Classical Heisenberg spins on the ABC-stacked kagome lattice, with J₁ and J₂

The infinite ABC-stacked kagome lattice has sites (3,0,0), (1,1,0), (0,1,1), repeated with periods (2,0,1), (0,2,−1) and (−2,2,1), with metric R² = x² + xy + y² + 4z². Each site has a classical unit vector S in three dimensions, and H = Σ J Sᵢ·Sⱼ, counting each pair once, with couplings labelled by symmetry class.

class | R² | example | pairs per site
1 | 3 | (3,0,0) to (1,1,0) | 2
2 | 5 | (1,1,0) to (0,1,1) | 2

Bound the ground-state energy per site, E₀, for (J₁, J₂) = (5, −3), (20, −11), (5, 4) and (4, 1).

The Luttinger–Tisza method relaxes |S| = 1 on every site to ⟨|S|²⟩ = 1 on average. The energy is then a quadratic form in Fourier modes, so E₀ ≥ min λ(k), where λ is the lowest eigenvalue of Λ = ½ Σ J e^(ik·r), summed over the separations r from one sublattice to another. Here k·r = ux + vy + wz, and the sublattices are those of (1,1,0), (0,1,1) and (3,0,0). The nonzero upper entries are
Λ₁₂ = J₁ cos(u−2v) + J₂ cos(u−w)
Λ₁₃ = J₁ cos(2u−v) + J₂ cos(v+w)
Λ₂₃ = J₁ cos(u+v) + J₂ cos(u−v+w)

Symmetric points of the zone, with some exact eigenvalues, are:
k₁ = (0°, 0°, 0°): −J₁ − J₂ (×2), 2J₁ + 2J₂
k₂ = (−30°, 30°, 60°): −J₁ − J₂, 0, J₁ + J₂
k₃ = (30°, −30°, 120°): J₁ − J₂, 0, J₂ − J₁
k₄ = (0°, 0°, 180°): 2J₁ − 2J₂, J₂ − J₁ (×2)

For (5, −3), in terms of each class's mean C = ⟨Sᵢ·Sⱼ⟩, the energy per site is E = 10C₁ − 6C₂ ≥ −16. A squared sum of the spins a, b, c, … of a cluster is never negative, and averaging it over the cluster's symmetry images constrains these means. Brackets give the classes of its pairs.
On the equilateral triangle a (2,−1,0), b (3,0,0), c (1,1,0) [all pairs in class 1], ⟨|a + b + c|²⟩ = 3 + 6C₁, so L₁ = 1 + 2C₁ ≥ 0.
On the triangle a (1,1,0), b (0,1,1), c (1,2,1) [bc in class 1; ab, ac in 2], L₂ = ⟨|b + c − a|²⟩ = 3 + 2C₁ − 4C₂ ≥ 0. So E + 8 = (7/2)L₁ + (3/2)L₂ ≥ 0.
In floating point, λ = −2, −2, −8, −8 at the symmetric points. The least found is −8, at k₃ and k₄.
Coplanar spins at azimuth k·r + φ on the site at r (one φ for each sublattice), with k = (0°, 0°, 180°), φ = (0°, −120°, 120°), all at polar angle 90° (as whenever none is given), have C = (−1/2, 1/2) and E = −8. So E₀ = −8. Relative to the size of the upper bound, the gaps were 100% (bonds) and 0 (squares). The lower bound used only ⟨|S|²⟩ = 1, so it holds for every mode. The uniform mode has eigenvalue 4, so at magnetization M, E ≥ −8 + 12M², and a field h ≥ 24, which adds −hM, saturates the spins.

For (20, −11), E = 40C₁ − 22C₂ ≥ −62. Better, E + 31 = (29/2)L₁ + (11/2)L₂ ≥ 0.
Here λ = −9, −9, −31, −31 at the symmetric points. The least found is −31, at k₃ and k₄.
Coplanar spins with k = (0°, 0°, 180°), φ = (0°, −120°, 120°) have C = (−1/2, 1/2) and E = −31. So E₀ = −31. The gaps were 100% (bonds) and 0 (squares).

For (5, 4), E = 10C₁ + 8C₂ ≥ −18.
On the sites of L₂, L₃ = ⟨|a + b + c|²⟩ = 3 + 2C₁ + 4C₂ ≥ 0. So E + 9 = 3L₁ + 2L₃ ≥ 0.
Here λ = −9, −9, −1, −1 at the symmetric points. The least found is −9, at k₁ and k₂.
Coplanar spins with k = (0°, 0°, 0°), φ = (0°, 120°, −120°) have C = (−1/2, −1/2) and E = −9. So E₀ = −9. The gaps were 100% (bonds) and 0 (squares).

For (4, 1), E = 8C₁ + 2C₂ ≥ −10. Better, E + 5 = (7/2)L₁ + (1/2)L₃ ≥ 0.
Here λ = −5, −5, −3, −3 at the symmetric points. The least found is −5, at k₁ and k₂.
Coplanar spins with k = (0°, 0°, 0°), φ = (0°, −120°, 120°) have C = (−1/2, −1/2) and E = −5. So E₀ = −5. The gaps were 100% (bonds) and 0 (squares).